A quantum dot of 20 unit cubes in three layers

Layer 1:
A B · ·
C D · ·
E F · ·
G H · ·

Layer 2:
I J · ·
K L M N
O P Q ·
R S · ·

Layer 3:
· · · ·
· · · ·
T · · ·
· · · ·

Layers are stacked along z, with x to the right and y up the page. Bound the lowest eigenvalue λ of the continuum −∇² in the union of A to T, with ψ = 0 on its surface. Where is the coarse lower bound's slack?

Bounds are rounded outwards (lower ones down, upper ones up). Gaps come from the printed bounds.

Enlarging the dot lowers λ, so the enclosing 4×4×3 box gives λ ≥ π²(1/16 + 1/16 + 1/9) ≥ 2.330. The ball of the same volume 20, with a radius just under 1.6839, lies lower too (Faber–Krahn), so λ ≥ π²/1.6839² ≥ 3.480. Along a wall-to-wall chord of length ℓ, the kinetic energy is at least π²/ℓ² per unit probability. Summed over the axis-parallel chords through a point, 1/ℓ² is 1/16 + 1/9 + 1/9 = 41/144 in O; 1/16 + 1/16 + 1/4 = 3/8 in K and L; 1/16 + 1/9 + 1/4 = 61/144 in E and P; 1/16 + 1/4 + 1/4 = 9/16 in A, B, C, D, F, G, H, I, J, R and S; 1/16 + 1/4 + 1 = 21/16 in M; 1/9 + 1/4 + 1 = 49/36 in Q; and no less in N and T. So λ ≥ 41π²/144 ≥ 2.810.

A plane section, which costs at least its own lowest level (certified separately), can replace two of the chords. Each cube then pays for its section and for the chord normal to it.

normal | sections and their lower bounds | a cheapest cube | λ ≥
x | ACEGIKORT 2.88; BDFHJLPS 3.08; MQ 12.33; N 19.73 | K: 2.88 + π²/16 | 3.49
y | EFOPQT 4.47; CDKLMN 4.69; ABIJ, GHRS 4.93 | E: 4.47 + π²/16 | 5.08
z | IJKLMNOPQRS 2.26; ABCDEFGH 3.08; T 19.73 | O: 2.26 + π²/9 | 3.35

The inscribed 2×4×2 box ABCDEFGHIJKLOPRS gives λ ≤ 9π²/16 ≤ 5.552. A better trial state mixes the normalized ground states of three boxes, each extended by zero: u₁ on ABCDEFGHIJKLOPRS (2×4×2, level 5.552), u₂ on KLMOPQ (3×2×1, level 13.44) and u₃ on EOT (1×1×3, level 20.84). Where they overlap, (∫uᵢuⱼ, ∫∇uᵢ·∇uⱼ) is (0.412, 1.73) for u₁u₂; (0.281, 1.18) for u₁u₃; (0.153, 0.718) for u₂u₃. These are rounded to the safe side, and ψ = 50u₁ + 3u₂ + u₃ has ∫ψ² ≥ 2662.618 and ∫|∇ψ|² ≤ 14663.108, so λ ≤ 5.508.

Hersch's method gives each shared face its own number p, and adds p∫ψ² over that face to the energy on one side and −p∫ψ² on the other, which changes nothing in total. Each cube then separates into intervals with these Robin coefficients at their ends (∞ at walls), and λ is at least the lowest cube's level. The table gives each interval's two coefficients and its ground state, with rounded constants and coordinates measured within the cube, and adds up the exact levels, each rounded down.

cube | x ends: ground state | y | z | level ≥
A | (∞, −0.08): sin(1.52x) | (−0.85, ∞): sin(0.661(1−y)) | (∞, 0): sin(πz/2) | 2.30 + 0.43 + 2.46 = 5.19
B | (0.08, ∞): sin(1.62(1−x)) | (−0.9, ∞): sin(0.542(1−y)) | (∞, −0.09): sin(1.51z) | 2.62 + 0.29 + 2.28 = 5.19
C | (∞, −0.15): sin(1.47x) | (−0.02, 0.85): cos(0.794y + 0.025) | (∞, −0.03): sin(1.55z) | 2.15 + 0.63 + 2.40 = 5.18
D | (0.15, ∞): sin(1.66(1−x)) | (−0.04, 0.9): cos(0.796y + 0.050) | (∞, −0.31): sin(1.34z) | 2.75 + 0.63 + 1.80 = 5.18
E | (∞, −0.17): sin(1.45x) | (0.77, 0.02): cos(0.795y − 0.77) | (∞, −0.01): sin(1.56z) | 2.11 + 0.63 + 2.44 = 5.18
F | (0.17, ∞): sin(1.67(1−x)) | (0.85, 0.04): cos(0.839y − 0.79) | (∞, −0.36): sin(1.30z) | 2.79 + 0.70 + 1.69 = 5.18
G | (∞, −0.06): sin(1.53x) | (∞, −0.77): sin(0.812y) | (∞, −0.13): sin(1.48z) | 2.34 + 0.65 + 2.20 = 5.19
H | (0.06, ∞): sin(1.61(1−x)) | (∞, −0.85): sin(0.661y) | (∞, −0.14): sin(1.48z) | 2.58 + 0.43 + 2.17 = 5.18
I | (∞, −0.16): sin(1.46x) | (−0.79, ∞): sin(0.777(1−y)) | (0, ∞): cos(πz/2) | 2.13 + 0.60 + 2.46 = 5.19
J | (0.16, ∞): sin(1.67(1−x)) | (−1.07, ∞): sinh(0.461(1−y)) | (0.09, ∞): sin(1.63(1−z)) | 2.77 − 0.22 + 2.64 = 5.19
K | (∞, −0.07): sin(1.52x) | (−0.21, 0.79): cos(0.588y + 0.34) | (0.03, ∞): sin(1.59(1−z)) | 2.32 + 0.34 + 2.52 = 5.18
L | (0.07, 2.68): sin(1.21(1−x) + 0.42) | (−0.06, 1.07): cos(0.836y + 0.072) | (0.31, ∞): sin(1.75(1−z)) | 1.45 + 0.69 + 3.05 = 5.19
M | (−2.68, 3.81): sinh(2.68(1−x) + 0.87) | (0.02, ∞): sin(1.58(1−y)) | (∞, ∞): sin(πz) | −7.16 + 2.50 + 9.86 = 5.20
N | (−3.81, ∞): sinh(3.81(1−x)) | (∞, ∞): sin(πy) | (∞, ∞): sin(πz) | −14.49 + 9.86 + 9.86 = 5.23
O | (∞, 0.09): sin(1.63x) | (0.95, 0.21): cos(0.981y − 0.77) | (0.01, 3.81): sin(1.26(1−z) + 0.32) | 2.64 + 0.96 + 1.58 = 5.18
P | (−0.09, 2.69): sin(1.10(1−x) + 0.39) | (1.05, 0.06): cos(0.918y − 0.85) | (0.36, ∞): sin(1.77(1−z)) | 1.21 + 0.84 + 3.13 = 5.18
Q | (−2.69, ∞): sinh(2.66(1−x)) | (∞, −0.02): sin(1.56y) | (∞, ∞): sin(πz) | −7.10 + 2.42 + 9.86 = 5.18
R | (∞, −0.07): sin(1.52x) | (∞, −0.95): sin(0.385y) | (0.13, ∞): sin(1.65(1−z)) | 2.32 + 0.14 + 2.72 = 5.18
S | (0.07, ∞): sin(1.61(1−x)) | (∞, −1.05): sinh(0.389y) | (0.14, ∞): sin(1.66(1−z)) | 2.60 − 0.16 + 2.73 = 5.17
T | (∞, ∞): sin(πx) | (∞, ∞): sin(πy) | (−3.81, ∞): sinh(3.81(1−z)) | 9.86 + 9.86 − 14.49 = 5.23

Hence λ ≥ 5.17, set by S, which beats the planes' 5.08. Subdividing tightens this. Each row below uses the optimal p on its grid for the lower bound, and Rayleigh–Ritz with piecewise triquadratic functions for the upper one. Graded parts grow as 1:3:5 from both ends.

parts per side | numbers p | functions | lower | upper | gap/upper | time
1 | 33 | 73 | 5.19 | 5.42 | 4.2% | 9 ms
2 equal | 372 | 891 | 5.24 | 5.36 | 2.2% | 50 ms
4 equal | 3408 | 8599 | 5.294 | 5.347 | 0.99% | 0.7 s
4 graded | 3408 | 8599 | 5.308 | 5.344 | 0.67% | 0.7 s
6 graded | 11988 | 30803 | 5.323 | 5.341 | 0.34% | 14 s

With undivided cubes, the best p makes all 20 levels equal, and their Lagrange multipliers act as probabilities. On the best trial state the 20 inequalities have a total slack of 5.341 − 5.19 ≈ 0.15. The shares, uncertified, are:

cube | multiplier | trial probability | slack
P | 13.4% | 12.3% | 27.6%
L | 12.3% | 11.6% | 27.7%
O | 11.0% | 10.9% | 24.7%
F | 10.1% | 10.1% | 3.1%
D | 9.6% | 9.8% | 2.8%
K | 8.8% | 9.5% | 1.1%
E | 8.8% | 9.4% | 0.5%
C | 8.5% | 9.1% | 0.2%
S | 2.4% | 2.3% | 0.7%
R | 2.2% | 2.2% | 0.5%
H | 2.1% | 2.1% | 0.1%
J | 2.0% | 2.1% | 0.7%
G | 2.0% | 2.1% | 0.1%
B | 1.9% | 2.0% | 0.1%
I | 1.8% | 1.9% | 0.1%
A | 1.7% | 1.9% | <0.1%
M | 0.6% | 0.3% | 3.5%
Q | 0.6% | 0.3% | 3.7%
T | 0.2% | 0.1% | 2.8%
N | <0.1% | <0.1% | <0.1%